An electron in a nanocrystal of cubic symmetry with 26 facets

In nm, the crystal is cut out by x ≤ 5, x + y ≤ 7 and x + y + z ≤ 8, with their images under every permutation and sign change of x, y and z. Bound the lowest eigenvalue λ of the continuum −∇² with hard walls, and the confinement energy 38.1λ/m meV for an effective mass of m = 0.067 electron masses.

Bounds are rounded outwards (lower ones down, upper ones up). Gaps, percentages and energies in meV come from the printed bounds.

facet | copies | corners | area | distance from (0, 0, 0) | copies×area/distance
x = 5 | 6 | (5, −2, −1), (5, −1, −2), (5, 1, −2), (5, 2, −1), (5, 2, 1), (5, 1, 2), (5, −1, 2), (5, −2, 1) | 14 | 5 | 84/5
x + y = 7 | 12 | (5, 2, −1), (2, 5, −1), (2, 5, 1), (5, 2, 1) | 6√2 | 7√2/2 | 144/7
x + y + z = 8 | 8 | (5, 1, 2), (5, 2, 1), (2, 5, 1), (1, 5, 2), (1, 2, 5), (2, 1, 5) | 11√3 | 8√3/3 | 33

The volume is 140 + 168 + 704/3 = 1628/3, and a ball of that volume has a lower level (Faber–Krahn), so λ ≥ 0.3854. A trial state that is constant on scaled copies of the surface gives λ ≤ π²Σ(area/distance)/(3×volume) ≈ π²×70.371/(3×542.67), at most 0.4267.

The section at height z or −z has the area S = 82 for 0 ≤ z ≤ 1, 92 − 8z − 2z² for 1 ≤ z ≤ 2 and 124 − 32z + 2z² for 2 ≤ z ≤ 5. By Faber–Krahn in the plane it costs at least V = (2.4048255…)²π/S, so the lowest level of −f″ + Vf is a lower bound. With each slab's least V, integrate −f″ + Vf = 0.359f downwards from f(5) = 0:

down to z | largest S | V ≥ | −f′/f
4.75 | 17.13 | 1.06 | 4.06
4.5 | 20.50 | 0.886 | 2.09
4.25 | 24.125 | 0.753 | 1.44
4 | 28.00 | 0.648 | 1.11
3.75 | 32.13 | 0.565 | 0.912
3.5 | 36.50 | 0.497 | 0.771
3.25 | 41.13 | 0.441 | 0.664
3 | 46.00 | 0.394 | 0.577
2.75 | 51.13 | 0.355 | 0.503
2.5 | 56.50 | 0.321 | 0.439
2.25 | 62.13 | 0.292 | 0.380
2 | 68.00 | 0.267 | 0.326
1.75 | 71.88 | 0.252 | 0.277
1.5 | 75.50 | 0.240 | 0.231
1.25 | 78.88 | 0.230 | 0.188
1 | 82.00 | 0.221 | 0.146
0.75 | 82.00 | 0.221 | 0.108
0.5 | 82.00 | 0.221 | 0.071
0.25 | 82.00 | 0.221 | 0.036
0 | 82.00 | 0.221 | 0.0012

With no node and f still growing at the middle, λ ≥ 0.359. Among states even under x → −x, y → −y and z → −z, Liu's Crouzeix–Raviart bound (14354 faces) puts the first two levels above 0.376 and 1.1. Given the second, Lehmann–Goerisch turns each Ritz upper bound into a lower one, here with polynomials on 132 tetrahedra:

degree | functions | lower | upper | gap/upper | time
2 | 175 | 0.3912 | 0.4012 | 2.5% | 40 ms
3 | 588 | 0.39450 | 0.39492 | 0.11% | 90 ms
4 | 1394 | 0.39463 | 0.39475 | 0.030% | 0.2 s
6 | 4713 | 0.394676 | 0.394694 | 0.0046% | 1.1 s

With 0.394676 ≤ λ ≤ 0.394694, the energy is 224.435 to 224.446 meV, of which Faber–Krahn proves 98% and the slices 91%. The lowest level that is odd under x → −x lies in [0.80477, 0.80511], by the same method, so it is 233.19 to 233.40 meV higher.